Testing a trial state with one node for a well with exponential walls

(a) A particle on the line has H = −d²/dx² + V with V = (1/2)e^(−2x) + e^(2x) (ħ²/2m = 1). E₀ < E₁ < … are its levels. Put y = e^(−x) > 0, so that y′ = −y and V = y²/2 + 1/y². The state ψ = (y − 3/2)φ with φ = y³ e^(−2y) has as many nodes as the eigenfunction of E₁, and mean energy C. Prove or refute the claim E₁ ≤ C.
(b) As in (a), with V = (1/2)e^(−2x) + 4e^(2x) (which becomes y²/2 + 4/y²), ψ = (y − 2)φ and φ = y⁴ e^(−2y).

Bounds are rounded outwards (lower ones down, upper ones up), and C is rounded towards E₁. Gaps and percentages come from the rounded numbers as printed.

(a) The variational principle covers the trial state only if it is orthogonal to the exact lowest state. Here ψ′/φ = 2y² − 7y + 9/2. Averaging over the normalized φ², ⟨yⁿ⁺¹⟩/⟨yⁿ⟩ = (n + 6)/4, so ⟨1/y²⟩ = 4/5, ⟨1/y⟩ = 4/5, ⟨y⟩ = 3/2, ⟨y²⟩ = 21/8, ⟨y³⟩ = 21/4 and ⟨y⁴⟩ = 189/16. Then
  norm = ⟨y² − 3y + 9/4⟩ = 21/8 − 9/2 + 9/4 = 3/8
  kinetic = ⟨4y⁴ − 28y³ + 67y² − 63y + 81/4⟩ = 189/4 − 147 + 1407/8 − 189/2 + 81/4 = 15/8
  potential = ⟨y⁴/2 − 3y³/2 + 9y²/8 + 1 − 3/y + 9/(4y²)⟩ = 189/32 − 63/8 + 189/64 + 1 − 12/5 + 9/5 = 443/320
so C = (15/8 + 443/320)/(3/8) = 1043/120 > 8.69.

Let ξ = P exp(−∫W dx) have one node. States that vanish at ξ's node form a subspace of codimension one, on which Barta's argument works on each side, so E₁ ≥ inf U with U = Hξ/ξ = V + W′ − W² + (2WP′ − P″)/P. W is chosen to cancel the pole, and primes mean d/dx. Take P = y − 4/3 and W = −2y/3 − 1/3 + 26/(27y). Then
  2WP′ − P″ = 4y²/3 − y/3 − 52/27 = (4y/3 + 13/9)(y − 4/3)
  V + W′ − W² = y²/18 + 2y/9 + 95/81 + 130/(81y) + 53/(729y²)
  U = y²/18 + 14y/9 + 212/81 + 130/(81y) + 53/(729y²)
  y²(U − 35/6) = y⁴/18 + 14y³/9 − 521y²/162 + 130y/81 + 53/729 = (y − 1)²(y²/18 + 5y/3 + 5/81) + 5y/81 + 8/729 ≥ 0
so E₁ ≥ 35/6 > 5.83.

A second Ritz value is always an upper bound. Take φ = y^(5/2) e^(−2y) and the orthogonal χ = (y − 5/4)φ. Matrix elements are taken as (g, Hh) = ∫(g′h′ + Vgh). Averaging over the normalized φ², ⟨yⁿ⁺¹⟩/⟨yⁿ⟩ = (n + 5)/4, so ⟨1/y²⟩ = 4/3, ⟨1/y⟩ = 1, ⟨y⟩ = 5/4, ⟨y²⟩ = 15/8, ⟨y³⟩ = 105/32 and ⟨y⁴⟩ = 105/16. Then
  (φ, Hφ) = ⟨9y²/2 − 10y + 25/4 + 1/y²⟩ = 135/16 − 25/2 + 25/4 + 4/3 = 169/48
  (φ, Hχ) = ⟨9y³/2 − 141y²/8 + 85y/4 − 125/16 + 1/y − 5/(4y²)⟩ = 945/64 − 2115/64 + 425/16 − 125/16 + 1 − 5/3 = −19/96
  (χ, Hχ) = ⟨9y⁴/2 − 101y³/4 + 1577y²/32 − 75y/2 + 689/64 − 5/(2y) + 25/(16y²)⟩ = 945/32 − 10605/128 + 23655/256 − 375/8 + 689/64 − 5/2 + 25/12 = 1963/768
  ‖χ‖² = ⟨y² − 5y/2 + 25/16⟩ = 15/8 − 25/8 + 25/16 = 5/16
The Ritz values solve (E − 169/48)(E − 1963/240) = 361/2880, so E₀ ≤ 117/20 − √((559/240)² + 361/2880) < 3.50 and E₁ ≤ 117/20 + √((559/240)² + 361/2880) < 8.21. That is less than C, so the claim is true here.

So 5.83 ≤ E₁ ≤ 8.21, a gap of 57% of the spacing E₁ − E₀ (4.18). Numerically (uncertified) E₁ ≈ 7.504. On the same scale the lower bound misses it by 40%, and the upper by 17%.

(b) Here ψ′/φ = 2y² − 9y + 8. Averaging over the normalized φ², ⟨yⁿ⁺¹⟩/⟨yⁿ⟩ = (n + 8)/4, so ⟨1/y²⟩ = 8/21, ⟨1/y⟩ = 4/7, ⟨y⟩ = 2, ⟨y²⟩ = 9/2, ⟨y³⟩ = 45/4 and ⟨y⁴⟩ = 495/16. Then
  norm = ⟨y² − 4y + 4⟩ = 9/2 − 8 + 4 = 1/2
  kinetic = ⟨4y⁴ − 36y³ + 113y² − 144y + 64⟩ = 495/4 − 405 + 1017/2 − 288 + 64 = 13/4
  potential = ⟨y⁴/2 − 2y³ + 2y² + 4 − 16/y + 16/y²⟩ = 495/32 − 45/2 + 9 + 4 − 64/7 + 128/21 = 1963/672
so C = (13/4 + 1963/672)/(1/2) = 4147/336 > 12.34.

Take P = y − 8/5 and W = −7y/10 − 3/5 + 244/(125y). Then
  2WP′ − P″ = 7y²/5 + y/5 − 488/125 = (7y/5 + 61/25)(y − 8/5)
  V + W′ − W² = y²/100 − 7y/50 + 1483/625 + 2684/(625y) + 2964/(15625y²)
  U = y²/100 + 63y/50 + 3008/625 + 2684/(625y) + 2964/(15625y²)
  y²(U − 47/5) = y⁴/100 + 63y³/50 − 2867y²/625 + 2684y/625 + 2964/15625 = (y − 9/5)²(y²/100 + 162y/125 + 23/500) + 1631y/6250 + 2541/62500 ≥ 0
so E₁ ≥ 47/5 = 9.4.

Take φ = y^(7/2) e^(−2y) and the orthogonal χ = (y − 7/4)φ. Averaging over the normalized φ², ⟨yⁿ⁺¹⟩/⟨yⁿ⟩ = (n + 7)/4, so ⟨1/y²⟩ = 8/15, ⟨1/y⟩ = 2/3, ⟨y⟩ = 7/4, ⟨y²⟩ = 7/2, ⟨y³⟩ = 63/8 and ⟨y⁴⟩ = 315/16. Then
  (φ, Hφ) = ⟨9y²/2 − 14y + 49/4 + 4/y²⟩ = 63/4 − 49/2 + 49/4 + 32/15 = 169/30
  (φ, Hχ) = ⟨9y³/2 − 191y²/8 + 161y/4 − 343/16 + 4/y − 7/y²⟩ = 567/16 − 1337/16 + 1127/16 − 343/16 + 8/3 − 56/15 = −23/120
  (χ, Hχ) = ⟨9y⁴/2 − 135y³/4 + 2881y²/32 − 98y + 2657/64 − 14/y + 49/(4y²)⟩ = 2835/32 − 8505/32 + 20167/64 − 343/2 + 2657/64 − 28/3 + 98/15 = 411/80
  ‖χ‖² = ⟨y² − 7y/2 + 49/16⟩ = 7/2 − 49/8 + 49/16 = 7/16
The Ritz values solve (E − 169/30)(E − 411/35) = 529/6300, so E₀ ≤ 3649/420 − √((1283/420)² + 529/6300) < 5.62 and E₁ ≤ 3649/420 + √((1283/420)² + 529/6300) < 11.76. That is less than C, so the claim is true here.

So 9.40 ≤ E₁ ≤ 11.76, a gap of 42% of the spacing E₁ − E₀ (5.62). Numerically (uncertified) E₁ ≈ 11.051. On the same scale the lower bound misses it by 29%, and the upper by 13%.